48 particles with the Riesz repulsion 1/r⁶ in a periodic 2D cell

48 identical classical particles lie in a periodic cell of area 48, which is a √3 : 2 rectangle. They and their images interact by v(r) = 1/r⁶. Enclose e₀, the least value of the energy per particle e.

Bounds, including the one on the difference from the infinite crystal, are rounded outwards (lower ones down, upper ones up). Gaps come from the printed bounds.

The edges are 6.447, 7.445, and the wave exp(2πik·x) with indices (n₁ n₂) has k² = q/166.277, where q = 4n₁² + 3n₂². Take Ewald's split v = s + w with s = ∫ exp(−τr²) τ² dτ/Γ(3) over τ > π, and let a hat denote the Fourier transform. Then e = b + ½ Σ s(r) + ½ Σ m ŵ(k). The first sum is over a particle's partners and images, averaged over particles, and the second over k ≠ 0, with m = |Σ exp(2πik·x)|²/2304. The constant is b = [ŵ(0) − w(0)]/2 = 1.2919282. Both sums are nonnegative, so e₀ ≥ 1.291.

A Bravais lattice fits if its reciprocal basis has integer indices with determinant ±48. The best found are:
basis | q | first three r (partners) | ½ Σ s | ½ Σ m ŵ | e, at most
(6 4) (0 8) | 192, 192 | 1.075 (6), 1.861 (6), 2.149 (6) | 0.5805543 | 0.1981458 | 2.0706283
(6 3) (0 8) | 171, 192 | 1.014 (2), 1.075 (2), 1.148 (2) | 0.6327 | 0.2079 | 2.1326
(4 6) (4 −6) | 172, 172 | 1.017 (4), 1.241 (2), 1.612 (2) | 0.707 | 0.223 | 2.222
(6 3) (4 −6) | 171, 172 | 1.014 (2), 1.017 (2), 1.248 (2) | 0.714 | 0.224 | 2.230
None of 304 numerical descents beats the first.

Following Delsarte and Yudin, move a function g(x) = Σ g_k cos(2πk·x)/48 from the first sum to the second. Both stay nonnegative if g lies below s summed over images and g_k ≥ −ŵ(k), and the bound rises by [g₀ − g(0)]/2. Linear programs find g, and Taylor bounds on boxes prove the inequality. Gaps are relative to the 0.779 between b and the upper bound. Unused waves have g_k = 0, so their ½ Σ m ŵ is dropped, which is listed for the best trial on the same scale. The relaxed (dual) optimum can give an unused wave an impossible m ≤ −0.002, and the first with k² < 5.5 is named.
q up to | waves | lower bound | gap | dropped | violated | seconds
52 | 50 | 1.381 | 89% | 25% | m(3 3) = −0.48 | 0.1
111 | 98 | 1.688 | 49% | 25% | m(1 6) = −0.26 | 0.4
183 | 166 | 1.854 | 28% | 25% | m(3 8) = −0.15 | 0.6
372 | 340 | 2.06630 | 0.56% | under 0.1% | m(2 11) = −0.19 | 0.9 (second of two passes)
556 | 500 | 2.0705616 | 0.0086% | under 0.1% | – | 1.5 (second of two passes)
832 | 764 | 2.0706267 | 0.00021% | under 0.1% | – | 2.3 (second of two passes)
So 2.0706267 ≤ e₀ ≤ 2.0706283. The smallest gaps also reflect the solver's tolerance, which tightens from row to row.

Some waves of the best certificate, with m averaged over those related by symmetry (uncertified; 0 means zero within the solvers' tolerance):
indices | number | q | k | ŵ | ŵ + g_k | m, relaxed | m, trial
(0 1) | 2 | 3 | 0.134 | 6.97 | 11.3 | 0 | 0
(1 0) | 2 | 4 | 0.155 | 6.74 | 11.0 | 0 | 0
(1 1) | 4 | 7 | 0.205 | 6.11 | 10.1 | 0 | 0
(5 4) | 4 | 148 | 0.943 | 0.177 | 0.055 | 0 | 0
(1 7) | 4 | 151 | 0.953 | 0.165 | 0.054 | 0 | 0
(6 2) | 4 | 156 | 0.969 | 0.147 | 0.024 | 0 | 0
(2 7) | 4 | 163 | 0.990 | 0.126 | 0.010 | 0 | 0
(6 3) | 4 | 171 | 1.014 | 0.105 | 4.8×10⁻⁵ | 0 | 0
(4 6) | 4 | 172 | 1.017 | 0.103 | 3.5×10⁻⁵ | 0 | 0
(5 5) | 4 | 175 | 1.026 | 0.0963 | 2.7×10⁻⁵ | 0 | 0
(3 7) | 4 | 183 | 1.049 | 0.0806 | 1.4×10⁻⁵ | 0 | 0
(0 8) | 2 | 192 | 1.075 | 0.0660 | 0 | 1 | 1
(6 4) | 4 | 192 | 1.075 | 0.0660 | 0 | 1 | 1
(1 8) | 4 | 196 | 1.086 | 0.0604 | 1.9×10⁻⁵ | 0 | 0
(7 0) | 2 | 196 | 1.086 | 0.0604 | 2.7×10⁻⁵ | 0 | 0
(7 1) | 4 | 199 | 1.094 | 0.0566 | 2.3×10⁻⁵ | 0 | 0
(2 8) | 4 | 208 | 1.118 | 0.0464 | 4.0×10⁻⁵ | 0 | 0
(5 6) | 4 | 208 | 1.118 | 0.0464 | 5.1×10⁻⁵ | 0 | 0
(7 2) | 4 | 208 | 1.118 | 0.0464 | 3.5×10⁻⁵ | 0 | 0
(4 7) | 4 | 211 | 1.126 | 0.0435 | 2.7×10⁻⁵ | 0 | 0

The infinite triangular crystal has e = 2.0706283. The trial matches that, and nothing in this cell is more than 1.6×10⁻⁶ lower.